Cutting a 16-site piece of the square lattice into fragments: lower bounds in the extended Hubbard model

The sites, with one orbital each, lie on a square grid:

 1   2           3   4
 5   6   7   8   9  10
        11  12  13  14
            15  16

The 21 nearest-neighbour bonds are 1–2, 3–4, 5–6–7–8–9–10, 11–12–13–14, 15–16, 1–5, 2–6, 3–9, 4–10, 7–11, 8–12, 9–13, 10–14, 12–15 and 13–16. The Hamiltonian is H = −t Σ hᵢⱼ + U Σ nᵢ↑nᵢ↓ + V Σ (nᵢ − 1)(nⱼ − 1), where hᵢⱼ = Σσ (c†ᵢσ cⱼσ + h.c.) hops along a bond. Here t = 1, U = 2 and V = 1 on the bonds, so energies are in units of t.

We bound E₀, the lowest energy of this finite lattice model with 14 electrons, using interacting pieces of at most six sites.

Bounds are rounded outwards (lower ones down, upper ones up, after a tiny safety margin that can shift even round values). Gaps and percentages come from the printed numbers.

From above, the best determinant found gives −17.864 and a matrix-product state of bond dimension 200 gives E₀ ≤ −18.479, with a hopping energy of −19.8. For a lower bound, put xᵢ = nᵢ − 1 and qᵢ = xᵢ²/2. Since Σxᵢ = −2, the on-site terms equal 2Σqᵢ − 2, and any multiple μ(Σxᵢ + 2) can be subtracted. If H is cut into pieces, E₀ is at least the sum of their lowest eigenvalues, each taken over all electron numbers N and spins S (Anderson's bound).

Start with the bonds. Each term is shared equally among those of the 21 pieces that contain it. Here μ = −3, which leaves a constant of 4. Like pieces share a row.

piece | how many | N, S | energy ≥
−h₁₂ + q₁ + q₂ + (3/2)(x₁ + x₂) + x₁x₂ | 4 | 1, 1/2 or 2, 0 | −2.0001
−h₂₆ + q₂ + (2/3)q₆ + (3/2)x₂ + x₆ + x₂x₆ | 5 | 2, 0 | −2.1517
−h₃₉ + q₃ + (1/2)q₉ + (3/2)x₃ + (3/4)x₉ + x₃x₉ | 5 | 2, 0 | −2.2808
−h₆₇ + (2/3)(q₆ + q₇) + x₆ + x₇ + x₆x₇ | 2 | 2, 0 | −2.1736
−h₈₉ + (2/3)q₈ + (1/2)q₉ + x₈ + (3/4)x₉ + x₈x₉ | 3 | 2, 0 | −2.2382
−h₉,₁₃ + (1/2)(q₉ + q₁₃) + (3/4)(x₉ + x₁₃) + x₉x₁₃ | 2 | 2, 0 | −2.2656

So E₀ ≥ 4 − 4×2.0001 − 5×2.1517 − 5×2.2808 − 2×2.1736 − 3×2.2382 − 2×2.2656 = −41.7559. The pieces' ground states disagree: ⟨q₃⟩ is 0.250 in {3, 4} but 0.298 in {3, 9} (the symmetry-averaged trial state has 0.256). Moving a little of a term to the piece where it contributes the higher energy raises the sum.

The next table tunes the shares, then adds a free-electron piece that spans the whole graph (its minimum is −Σ|one-electron levels|), and then lets overlapping pieces trade terms Sᵢ·Sⱼ, xᵢxⱼ and longer hops that cancel in the sum. Each entry has its own tuned μ. A linking piece is a bond that those rings miss, with its neighbours if that makes at most six.

pieces | how many | sites in each | equal | tuned | free piece | trades | gap/hopping energy | seconds
bonds | 21 | 2 | −41.76 | −40.46 | −25.25 | −25.25 | 34% | 1.8
stars (a site and its neighbours) | 16 | 3–5 | −25.77 | −23.58 | −21.90 | −21.41 | 15% | 6.0
connected triples | 39 | 3 | −30.79 | −28.88 | −23.50 | −23.07 | 23% | 10
squares with linking pieces | 7 | 4–6 | −23.99 | −21.95 | −21.46 | −21.31 | 14% | 5.2
connected sets of four | 71 | 4 | −30.74 | −21.47 | −21.30 | −21.00 | 13% | 190
fused squares (joined in pairs where they share a bond) with linking pieces | 6 | 4–6 | −23.32 | −20.77 | −20.54 | −20.25 | 8.9% | 18

For the fused squares with linking pieces, the three steps remove 53%, 5% and 6% of the equal shares' gap. The connected sets of four end above the squares with linking pieces, although the latter have up to six sites.

Here is a whole certificate on the fused squares with linking pieces, with the shares from the column “tuned” rounded. Here μ = −1. One piece is left with no terms. A piece's slack is its mean in the trial state less its bound.

piece | copies | N, S | energy ≥ | slack
−(h₁₂ + h₁₅) − 0.7(h₂₆ + h₅₆) + 2q₁ + 1.7(q₂ + q₅) + 0.2q₆ + x₁ + 0.9(x₂ + x₅) + 0.4x₆ + x₁x₂ + x₁x₅ + 0.5(x₂x₆ + x₅x₆) | 1 | 3, 1/2 | −3.335 | 0.070
−0.3(h₂₆ + h₅₆ + h₇₈ + h₇,₁₁) − h₆₇ + 0.3(q₂ + q₅) + 1.8q₆ + 1.2q₇ + 0.2(q₈ + q₁₁) + 0.1(x₂ + x₅ + x₈ + x₁₁) + 0.6x₆ + 0.7x₇ + 0.5(x₂x₆ + x₅x₆ + x₇x₁₁) + x₆x₇ + 0.4x₇x₈ | 1 | 6, 0 | −2.440 | 0.451
−(h₃₄ + h₃₉ + h₄,₁₀ + h₉,₁₀ + h₁₀,₁₄ + h₁₃,₁₄) − 0.6h₉,₁₃ + 2(q₃ + q₄ + q₁₀ + q₁₄) + 1.4q₉ + 0.6q₁₃ + x₃ + x₄ + x₁₀ + x₁₄ + 0.5x₉ + 0.6x₁₃ + x₃x₄ + x₃x₉ + x₄x₁₀ + x₉x₁₀ + x₁₀x₁₄ + x₁₃x₁₄ + 0.7x₉x₁₃ | 1 | 5, 1/2 | −6.418 | 0.566
−0.7(h₇₈ + h₇,₁₁ + h₈₉) − 0.9h₈,₁₂ − 0.2h₉,₁₃ − h₁₁,₁₂ + 0.8q₇ + 1.8(q₈ + q₁₁) + 0.5q₉ + q₁₂ + 0.3q₁₃ + 0.3(x₇ + x₉) + 0.7x₈ + 0.9x₁₁ + 0.6x₁₂ + 0.6x₇x₈ + 0.5x₇x₁₁ + 1.1x₈x₉ + 0.7x₈x₁₂ + x₁₁x₁₂ + 0.3x₁₂x₁₃ | 1 | 5, 1/2 | −4.244 | 0.587
−0.3h₈₉ − 0.1h₈,₁₂ − 0.2h₉,₁₃ − (h₁₂,₁₃ + h₁₂,₁₅ + h₁₃,₁₆ + h₁₅,₁₆) + 0.1q₉ + q₁₂ + 1.1q₁₃ + 2(q₁₅ + q₁₆) + 0.2(x₈ + x₉) + 0.4(x₁₂ + x₁₃) + x₁₅ + x₁₆ − 0.1x₈x₉ + 0.3(x₈x₁₂ + x₉x₁₃) + 0.7x₁₂x₁₃ + x₁₂x₁₅ + x₁₃x₁₆ + x₁₅x₁₆ | 1 | 5, 1/2 | −4.462 | 0.745

So E₀ ≥ −3.335 − 2.440 − 6.418 − 4.244 − 4.462 = −20.899. The slacks add up to 2.419, which is this certificate's gap up to rounding, and 31% of that lies in the piece on {8, 9, 12, 13, 15, 16}. The best entry in the table of all the cuts gives −20.25 ≤ E₀ ≤ −18.479.